Casimir bounds for Fe₁₂ as a pentagonal trapezohedron

All 12 sites are Fe³⁺ (s = 5/2). H = Σ J Sᵢ·Sⱼ over 20 bonds (model values, cm⁻¹):
J = 10 on the path 1–2–…–10, 1–10, 1–11, 2–12, 3–11, 4–12, 5–11, 6–12, 7–11, 8–12, 9–11, 10–12
Bound E₀, the lowest of its 2.2×10⁹ energies, by splitting H into solvable pieces.

Bounds are rounded outwards (lower ones down, upper ones up). Gaps, the slack and its shares come from the printed numbers.

If H is a sum of pieces, E₀ is at least the sum of their lowest eigenvalues. S(A) sums the spins on the sites A, so S(A)² = Σ s(s+1) + 2Σ Sᵢ·Sⱼ. Two such spins of sizes a and b, coupled to c (written a ⊗ b → c), have S(A)·S(B) = [c(c+1) − a(a+1) − b(b+1)]/2. Images are under the 20 symmetries generated by (2 10)(3 9)(4 8)(5 7) and (1 2 3 4 5 6 7 8 9 10)(11 12).

Minimizing each bond, E₀ ≥ −20×10×(5/2)×(5/2 + 1) = −1750. That would need S₁₁·S(1,3,5,7,9) = −5×8.75 = −43.75, below its minimum −33.75.

A star is a site with some of its neighbours. A linear program shares the couplings among stars:
  5 S₁₁·S(1,3,5,7,9) ≥ −5×(5/2)×(25/2 + 1) = −168.75; likewise S₁₂·S(2,4,6,8,10)
  5 S₁·S(2,10,11) ≥ −5×(5/2)×(15/2 + 1) = −106.25 [10 images]
Pairs in several pieces get their full J: 2×5 = 10 on 1–2, 1–11 (and pairs equivalent by symmetry). So E₀ ≥ −2×168.75 − 10×106.25 = −1400. Bicliques such as S(1,3)·S(2,11) gain nothing.

Any state's mean energy bounds E₀ from above. A collinear state with 2, 4, 6, 8, 10, 11 down satisfies every bond and gives −20×62.5 = −1250. In a coupled state Sᵢ acts as gᵢS(A) (projection theorem), with g = 1 at first. Joining A to B adds the energy K times the product S(A)·S(B), where K = Σ J gᵢgⱼ over the bonds between them:
  Align S(1,3,5,7,9) to 25/2: g = 1/5.
  Align S(2,4,6,8,10) to 25/2: g = 1/5.
  S(1,3,5,7,9) with S₁₁, 25/2 ⊗ 5/2 → 10: product (110 − 168.75 − 8.75)/2 = −33.75, K = 5×10×(1/5) = 10, energy −337.5; g scales by (168.75 − 33.75)/110 = 27/22 and −5/22.
  S(1,3,5,7,9,11) with S₁₂, 10 ⊗ 5/2 → 25/2: product (168.75 − 110 − 8.75)/2 = 25, K = 0, energy 0; g scales by (110 + 25)/168.75 = 4/5 and 1/5.
  S(1,3,5,7,9,11,12) with S(2,4,6,8,10), 25/2 ⊗ 25/2 → 0: product (0 − 168.75 − 168.75)/2 = −168.75, K = 10×10×(54/275)×(1/5) + 5×10×(1/5)×(1/5) = 326/55, energy −22005/22.
So E₀ ≤ −337.5 − 22005/22 = −14715/11, with S = 0.

method | certified E₀ | relative gap to −1366.7
20 bonds | ≥ −1750.0 | 28%
+ 92 stars | ≥ −1400.0 | 2.4%
+ 10 bicliques | ≥ −1400.0 | 2.4%
+ mixtures of S(A)², S(B)², S(A)·S(B) on pairs, ≤ 6 connected sites, stars or bicliques (<0.1 s) | ≥ −1400.0 | 2.4%
SDP, ⟨O†O⟩ ≥ 0 for O linear in the spins (8 moments, <0.1 s) | ≥ −1750.1 | 28%
SDP, O quadratic (155 moments, 0.1 s) | ≥ −1368.0 | 0.095%
collinear | ≤ −1250.0 | 8.5%
coupled | ≤ −1337.7 | 2.1%
matrix-product state (80 multiplets kept, S = 0, 2 s) | ≤ −1366.7 | 0

Uncertified ⟨Sᵢ·Sⱼ⟩, averaged over images, in the matrix-product state (coupled state in brackets): −7.03 (−6.63) on 1–2, −6.64 (−6.75) on 1–11. The last split's slack, −1366.7 + 1400 = 33.3, divides among its pieces by how far their means in that state (from unrounded correlations) exceed their minima:
piece | mean | minimum | share with images
5 S₁·S(2,10,11) | −103.49 | −106.25 | 83%
5 S₁₁·S(1,3,5,7,9) | −165.9 | −168.75 | 17%